Bounds on the spread of a 10a₁ hole in H₂BBr

H₂BBr is planar (yz), with B–Br in that order along the twofold axis z. It has B–H = 1.20 Å, B–Br = 1.90 Å and ∠HBBr = 118°. Ĥ is the Coulomb Hamiltonian of 10 electrons (32 more are frozen) in 9 orbitals: 10a₁² 4b₂² 11a₁² 4b₁² 5b₂² of Hartree–Fock (RHF) in cc-pVDZ, and the 4 virtual combinations closest to the STO-3G space. Its rounded integrals define a finite-basis problem, not the continuum one. Energies are in eV, with totals counted from E(RHF) = −2598.251 Eh. The Fock levels are 10a₁ −18.97 (43% on B), 4b₂ −14.95 (45% on B), 11a₁ −13.70 (59% on Br), 4b₁ −11.94 (92% on Br), 5b₂ −11.08 (85% on Br), 5b₁ 4.72 (93% on B), 12a₁ 10.35 (63% on B), 13a₁ 16.34 (53% on B) and 6b₂ 18.45 (52% on B). Percentages are uncertified weights of orbitals on sets of like atoms and, below, of vectors in excitations i → a of the RHF determinant (only the largest are listed).

ψ is the lowest of 1408 ¹A₁ states (in C₂v). An electron is suddenly removed from 10a₁. Bound the probability F(t) that the ion is left less than t above ψ, from k Lanczos steps on the normalized hole state. Their diagonal and off-diagonal elements a_k and b_k are fixed by its first 2k energy moments (ψ comes from an untimed, verified diagonalization). Bounds are rounded outwards. Widths are taken from the printed bounds; other table entries, intermediate steps and diagnostics use unrounded values.

The 10a₁ spin orbital has occupation 0.9911, and its hole spreads over 2256 ²A₁ states with mean a₁ = 19.127, against Koopmans' 18.97. The variance, b₁² = 3.865², is 19% 10a₁ 11a₁ → 12a₁, 12% 11a₁² → 12a₁ and 12% 4b₂² → 13a₁. By Cantelli, F(15) ≤ 3.865²/(3.865² + 4.127²) ≈ 0.468 and F(27) ≥ 7.873²/(3.865² + 7.873²) ≈ 0.805.

With a₂ = 34.310 and b₂ = 8.937, the orthonormal polynomials at t = 21 are p₁ = 1.873/3.865 = 0.4846 and p₂ = (−13.310×0.4846 − 3.865)/8.937 = −1.1542. So a line at 21 can hold at most 1/(1 + 0.4846² + 1.1542²) ≈ 0.390. It does so when the Lanczos matrix is extended to 3×3 with the diagonal element 21 − 8.937×0.4846/(−1.1542) ≈ 24.8, which gives the rounded weights 0.5859 at 17, 0.3895 at 21 and 0.0246 at 40.2. By the Chebyshev–Markov–Stieltjes inequalities, its weight below t, without and with that line, encloses the true one: F(21) is in [0.585, 0.976]. No gap is needed.

The chain goes on with (a, b) = (41.4, 14.3), (46.3, 18.8), …, and 32 steps take 190 ms. The table bounds F(t), and its last row the most that any cell of a fine partition of the energy axis can hold:
t | k = 1 | k = 2 | k = 4 | k = 8 | k = 16 | k = 32
15 | [0, 0.468] | [0, 0.178] | [0, 0.043] | [0, 0.030] | [0.004, 0.007] | [0.005, 0.006]
17 | [0, 0.768] | [0, 0.588] | [0, 0.374] | [0, 0.338] | [0.005, 0.032] | [0.005, 0.006]
18 | [0, 0.922] | [0, 0.914] | [0.001, 0.906] | [0.014, 0.888] | [0.224, 0.853] | [0.837, 0.839]
19 | [0, 1] | [0.093, 0.969] | [0.396, 0.933] | [0.456, 0.925] | [0.798, 0.861] | [0.838, 0.839]
20 | [0.048, 1] | [0.378, 0.974] | [0.654, 0.941] | [0.710, 0.931] | [0.825, 0.879] | [0.838, 0.840]
21 | [0.190, 1] | [0.585, 0.976] | [0.755, 0.948] | [0.801, 0.936] | [0.834, 0.917] | [0.838, 0.880]
23 | [0.500, 1] | [0.775, 0.980] | [0.832, 0.963] | [0.865, 0.948] | [0.898, 0.937] | [0.926, 0.930]
27 | [0.805, 1] | [0.883, 0.989] | [0.891, 0.985] | [0.906, 0.976] | [0.926, 0.957] | [0.928, 0.946]
any one line | ≤ 1 | ≤ 0.96 | ≤ 0.91 | ≤ 0.88 | ≤ 0.85 | ≤ 0.84

Diagonalization (uncertified) finds the main lines 0.83 at 17.86 (79% 10a₁ hole), 0.037 at 20.97 (63% 11a₁ 4b₁ → 5b₁), 0.053 at 21.60 (65% 11a₁ 4b₁ → 5b₁) and 0.014 at 31.61 (27% 4b₂ 5b₂ → 13a₁). The widest interval left, at t = 21, is 0.03 eV from the line at 20.97. By k = 32, at least 16% of the 10a₁ hole is provably outside its strongest line.

For each hole, the same bounds on F at a window's two ends bound the weight in it:
hole | occupation | a₁ | b₁ | k | heaviest Ritz line | window | weight in it
10a₁ | 0.991 | 19.13 | 3.87 | 32 | 0.833 at 17.86 | 16 to 20 | [0.832, 0.834]
4b₂ | 0.991 | 15.08 | 4.30 | 32 | 0.903 at 13.90 | 12 to 16 | [0.902, 0.903]
11a₁ | 0.990 | 14.02 | 3.54 | 32 | 0.962 at 13.39 | 11 to 15 | [0.962, 0.963]
4b₁ | 0.994 | 12.19 | 2.81 | 32 | 0.971 at 11.72 | 10 to 14 | [0.970, 0.972]
5b₂ | 0.998 | 11.30 | 3.39 | 32 | 0.965 at 10.70 | 9 to 13 | [0.964, 0.965]